Casimir inequalities for a spin-(½, 1, ½, 3/2) Heisenberg strip with four sites, one triangle and one pentagon per cell

Each cell n ∈ ℤ has spins aₙ, bₙ, cₙ and dₙ of lengths ½, 1, ½ and 3/2 (ħ = 1), and

H = Σₙ [aₙ·bₙ + bₙ·cₙ + aₙ·cₙ + bₙ·dₙ + dₙ·bₙ₊₁ + cₙ·aₙ₊₁].

Bound the ground-state energy per cell, e, in exact rationals by adding angular momenta.

Bounds and percentage ranges are rounded outwards (lower ends down, upper ends up), but a fraction's decimal after ≈ is rounded to the nearest. The gap and percentages come from the printed bounds.

Averaged over n, let x = ⟨aₙ·bₙ + bₙ·cₙ⟩/2, y = ⟨aₙ·cₙ⟩, z = ⟨bₙ·dₙ + dₙ·bₙ₊₁⟩/2 and u = ⟨cₙ·aₙ₊₁⟩, so that e = 2x + y + 2z + u. A block here is two groups of spins, with one coupling inside each and one between them. The pairs in a group of total length A add up to [A(A + 1) − Σs(s + 1)]/2, and groups of lengths A ≥ B have a scalar product in [−B(A + 1), AB]. A block's lowest level, averaged over its images under the lattice's symmetries, is a linear inequality on the means, and a linear program combines these.

Single bonds give x ≥ −1, y ≥ −3/4, z ≥ −5/2 and u ≥ −3/4, so e ≥ −2 − 3/4 − 5 − 3/4 = −17/2 = −8.5.

Blocks of three spins:
- With a₁ + c₁ of length 0 or 1, b₁·(a₁ + c₁) + 2 a₁·c₁ is at least 0 − 3/2 = −3/2 or −2 + 1/2 = −3/2, so x + y ≥ −3/4 (the last optimum had −7/4).
- c₁·(b₁ + a₂) ≥ −½×(3/2 + 1), so x + u ≥ −5/4 (was −7/4).
- b₂·(d₁ + d₂) ≥ −1×(3 + 1), so z ≥ −2 (was −5/2).
Then e = (x + y) + (x + u) + 2z ≥ −3/4 − 5/4 − 4 = −6. An optimal point is x = −1/2, y = −1/4, z = −2, u = −3/4. Such blocks of four, five or six gain nothing in x, y, z and u alone.

Bring in the uncoupled p = ⟨aₙ·aₙ₊₁ + cₙ·cₙ₊₁⟩/2, which must cancel in the end:
- With a₂ + c₂ of length 0 or 1, (a₂ + c₂)·(c₁ + b₂ + a₃) + 3 a₂·c₂ is at least 0 − 9/4 = −9/4 or −3 + 3/4 = −9/4, so 2x + 3y + 2u + 2p ≥ −9/4.
- b₂·(d₁ + a₂ + c₂ + d₂) ≥ −1×(4 + 1), so x + z ≥ −5/2.
- b₂·(d₁ + a₂ + d₂) ≥ −1×(7/2 + 1), so x + 2z ≥ −9/2.
- With c₁ + a₂ of length 0 or 1, −2 a₁·(c₁ + a₂) + c₁·a₂ is at least 0 − 3/4 = −3/4 or −1 + 1/4 = −3/4, so −2y + u − 2p ≥ −3/4.
- a₁·a₂ ≤ ½×½, so p ≤ 1/4.
Then e = (3/7)(2x + 3y + 2u + 2p) + (2/7)(x + z) + (6/7)(x + 2z) + (1/7)(−2y + u − 2p) − (4/7)p ≥ −27/28 − 5/7 − 27/7 − 3/28 − 1/7 = −81/14 ≈ −5.7857. An optimal point is x = −1/2, y = −5/28, z = −2, u = −17/28, p = 1/4.

Bring in the uncoupled q = ⟨cₙ·dₙ + dₙ·aₙ₊₁⟩/2, r = ⟨aₙ·dₙ + dₙ·cₙ₊₁⟩/2 and t = ⟨dₙ·dₙ₊₁⟩, which must cancel in the end:
- With d₁ + a₂ + c₂ + d₂ of length 0, 1, 2, 3 or 4, 4 b₂·(d₁ + a₂ + c₂ + d₂) + d₁·a₂ + d₁·c₂ + d₁·d₂ + a₂·c₂ + a₂·d₂ + c₂·d₂ is at least −9/2, −23/2, −27/2, −29/2 or −29/2, so 8x + y + 8z + 2q + 2r + t ≥ −29/2.
- c₁·(a₁ + a₂) ≥ −½×(1 + 1), so y + u ≥ −1.
- With d₁ + d₂ of length 0, 1, 2 or 3, 3 b₂·(d₁ + d₂) + d₁·d₂ is at least 0 − 15/4 = −15/4, −6 − 11/4 = −35/4, −9 − 3/4 = −39/4 or −12 + 9/4 = −39/4, so 6z + t ≥ −39/4.
- With c₁ + a₂ of length 0 or 1, −2 d₁·(c₁ + a₂) + 3 c₁·a₂ is at least 0 − 9/4 = −9/4 or −3 + 3/4 = −9/4, so 3u − 4q ≥ −9/4.
- With d₁ + a₂ of length 1 or 2, −4 a₁·(d₁ + a₂) + d₁·a₂ is at least −2 − 5/4 = −13/4 or −4 + 3/4 = −13/4, so −4p + q − 4r ≥ −13/4.
- With d₁ + a₂ of length 1 or 2, −4 d₂·(d₁ + a₂) + 3 d₁·a₂ is at least −6 − 15/4 = −39/4 or −12 + 9/4 = −39/4, so 3q − 4r − 4t ≥ −39/4.
Then e = (7/38)(8x + y + 8z + 2q + 2r + t) + (5/19)(2x + 3y + 2u + 2p) + (1/38)(y + u) + (5/57)(6z + t) + (17/114)(3u − 4q) − (49/114)p + (11/456)(−4p + q − 4r) + (31/456)(3q − 4r − 4t) ≥ −203/76 − 45/76 − 1/38 − 65/76 − 51/152 − 49/456 − 143/1824 − 403/608 = −405/76 ≈ −5.3289. An optimal point is x = −17/76, y = −23/76, z = −295/152, u = −53/76, p = 1/4, q = 3/76, r = 87/152, t = 36/19.

All two-group blocks of up to six among seven consecutive spins (ordered a₁, b₁, c₁, d₁, a₂, …), with 15 unknowns, give e ≥ −85/16 = −5.3125 from 8 inequalities, a separate certificate that is not printed. The uncoupled p, q, r and t were picked with hindsight, by trying subsets of the means in this program's certificate.

From above, take products of blocks in which two groups at full length are coupled to their least total spin. The projection theorem gives the moments, and a bond between blocks has their product. Periods of 1 and 2 cells were searched.
- Single spins, repeated every cell: point a₁, b₁ up and c₁, d₁ down. Then x = (1/2 − 1/2)/2 = 0, y = −1/4, z = −3/2 and u = −1/4, so e ≤ −7/2 = −3.5.
- Pairs, repeated every cell: couple a₁ with c₁ to a singlet, so that ⟨a₁·c₁⟩ = −3/4; point b₁ up and d₁ down. Then x = 0, y = −3/4, z = −3/2 and u = 0, so e ≤ −15/4 = −3.75.
- Up to five spins, repeated every two cells: couple a₁ + a₂ (spin 1) with c₁ to total spin ½, pointing up, so that, for example, ⟨a₁·c₁⟩ = −1/2, ⟨aᶻ₁⟩ = 1/3 and ⟨cᶻ₁⟩ = −1/6; couple d₁ + c₂ + d₂ (spin 7/2) with b₂ to total spin 5/2, pointing up, so that, for example, ⟨b₂·c₂⟩ = −9/14, ⟨d₁·b₂⟩ = −27/14, ⟨cᶻ₂⟩ = 45/98, ⟨dᶻ₁⟩ = 135/98 and ⟨bᶻ₂⟩ = −5/7; point b₁ down. Then x = (−1/3 − 5/21 + 1/6 − 9/14)/4 = −11/42, y = (−1/2 + 15/98)/2 = −17/98, z = (−2×135/98 − 2×27/14)/4 = −81/49 and u = (−1/2 + 15/98)/2 = −17/98, so e ≤ −614/147 ≈ −4.1769.

Numerically, locally translation-invariant density matrices on 9 spins certify e ≥ −5.074 (2 s for the best cluster tried), and a matrix-product state of bond dimension 32 certifies e ≤ −4.901 (1 s). The gap between the rational bounds −85/16 (from all two-group blocks) and −614/147 is 1.1356, about 23% of |e| ≈ 4.901. By the numerical bounds, the rational lower bound's own error is 21 to 37% of that gap.

The matrix-product state has x = −0.1890, y = −0.3275, z = −1.8893, u = −0.4170, p = 0.1530, q = 0.1431, r = 0.2351 and t = 1.9567 (uncertified). Its excess over −405/76, which includes its own error, is the sum of each inequality's slack times its multiplier:

inequality | slack | multiplier | product
8x + y + 8z + 2q + 2r + t ≥ −29/2 | 0.2592 | 7/38 | 0.0477
2x + 3y + 2u + 2p ≥ −9/4 | 0.3615 | 5/19 | 0.0951
y + u ≥ −1 | 0.2555 | 1/38 | 0.0067
6z + t ≥ −39/4 | 0.3709 | 5/57 | 0.0325
3u − 4q ≥ −9/4 | 0.4266 | 17/114 | 0.0636
p ≤ 1/4 | 0.0970 | 49/114 | 0.0417
−4p + q − 4r ≥ −13/4 | 1.8407 | 11/456 | 0.0444
3q − 4r − 4t ≥ −39/4 | 1.4121 | 31/456 | 0.0960

These products, from the rounded means, add up to 0.4277.